A sum of squares for two coupled anharmonic coordinates

(a) A particle in two dimensions has H = −∇² + V with V = x⁴/2 + 4x²y² + 9y⁴ (ħ²/2m = 1). E₀ is its lowest energy. Enclose E₀ between a sum of squares and a Gaussian.
(b) As in (a), with V = x⁴ + 4x²y² + 9y⁴.
(c) As in (a), with V = 4x⁴ + 4x²y² + 9y⁴.

Bounds are rounded outwards (lower ones down, upper ones up). Gaps and percentages come from the rounded numbers as printed.

(a) For any real vector field W, H = ΣAᵢ†Aᵢ + U with Aᵢ = ∂ᵢ + Wᵢ and U = V + div W − |W|². So E₀ ≥ min U.

W = (x, y) has div W = 2 and |W|² = x² + y², so
  U = x⁴/2 + 4x²y² + 9y⁴ − x² − y² + 2
    = (1/2)(x² + y² − 1)² + 17y⁴/2 + 3x²y² + 3/2
and E₀ ≥ 3/2 = 1.5.

W = (6x/5, 12y/5) has div W = 18/5 and |W|² = 36x²/25 + 144y²/25, so
  U = x⁴/2 + 4x²y² + 9y⁴ − 36x²/25 − 144y²/25 + 18/5
    = (1/2)(x² + 4y² − 36/25)² + y⁴ + 1602/625
and E₀ ≥ 1602/625 > 2.56.

Upper bound. Let ψ² be Gaussian with variances (α, β) and mean 0, so that its kinetic energy is 1/(4α) + 1/(4β). Here ⟨V⟩ = 3α²/2 + 4αβ + 27β². With α = 1/3 and β = 1/6, E₀ ≤ (3/4 + 3/2) + (1/6 + 2/9 + 3/4) = 61/18 < 3.39.

So 2.56 ≤ E₀ ≤ 3.39, a gap of 25% of the zero-point energy. Numerically (uncertified) E₀ ≈ 3.319. On the same scale the lower bounds 1.50 and 2.56 miss it by 55% and 23%, and the upper by 2.1%.

(b) W = (x, y) has div W = 2 and |W|² = x² + y², so
  U = x⁴ + 4x²y² + 9y⁴ − x² − y² + 2
    = (x² + 2y² − 1/2)² + 5(y² + 1/10)² + 17/10
and E₀ ≥ 17/10 = 1.7.

W = (4x/3, 7y/3) has div W = 11/3 and |W|² = 16x²/9 + 49y²/9, so
  U = x⁴ + 4x²y² + 9y⁴ − 16x²/9 − 49y²/9 + 11/3
    = (x² + 2y² − 8/9)² + 5(y² − 17/90)² + 1457/540
and E₀ ≥ 1457/540 > 2.69.

Upper bound. Here ⟨V⟩ = 3α² + 4αβ + 27β². With α = 1/3 and β = 1/6, E₀ ≤ (3/4 + 3/2) + (1/3 + 2/9 + 3/4) = 32/9 < 3.56.

So 2.69 ≤ E₀ ≤ 3.56, a gap of 25% of the zero-point energy. Numerically (uncertified) E₀ ≈ 3.491. On the same scale the lower bounds 1.70 and 2.69 miss it by 51% and 23%, and the upper by 2.0%.

(c) W = (2x, 2y) has div W = 4 and |W|² = 4x² + 4y², so
  U = 4x⁴ + 4x²y² + 9y⁴ − 4x² − 4y² + 4
    = 4(x² + y²/2 − 1/2)² + 8(y² − 1/8)² + 23/8
and E₀ ≥ 23/8 > 2.87.

Upper bound. Here ⟨V⟩ = 12α² + 4αβ + 27β². With α = 1/5 and β = 3/20, E₀ ≤ (5/4 + 5/3) + (12/25 + 3/25 + 243/400) = 4949/1200 < 4.13.

So 2.87 ≤ E₀ ≤ 4.13, a gap of 31% of the zero-point energy. Numerically (uncertified) E₀ ≈ 4.038. On the same scale the lower bound misses it by 29%, and the upper by 2.3%.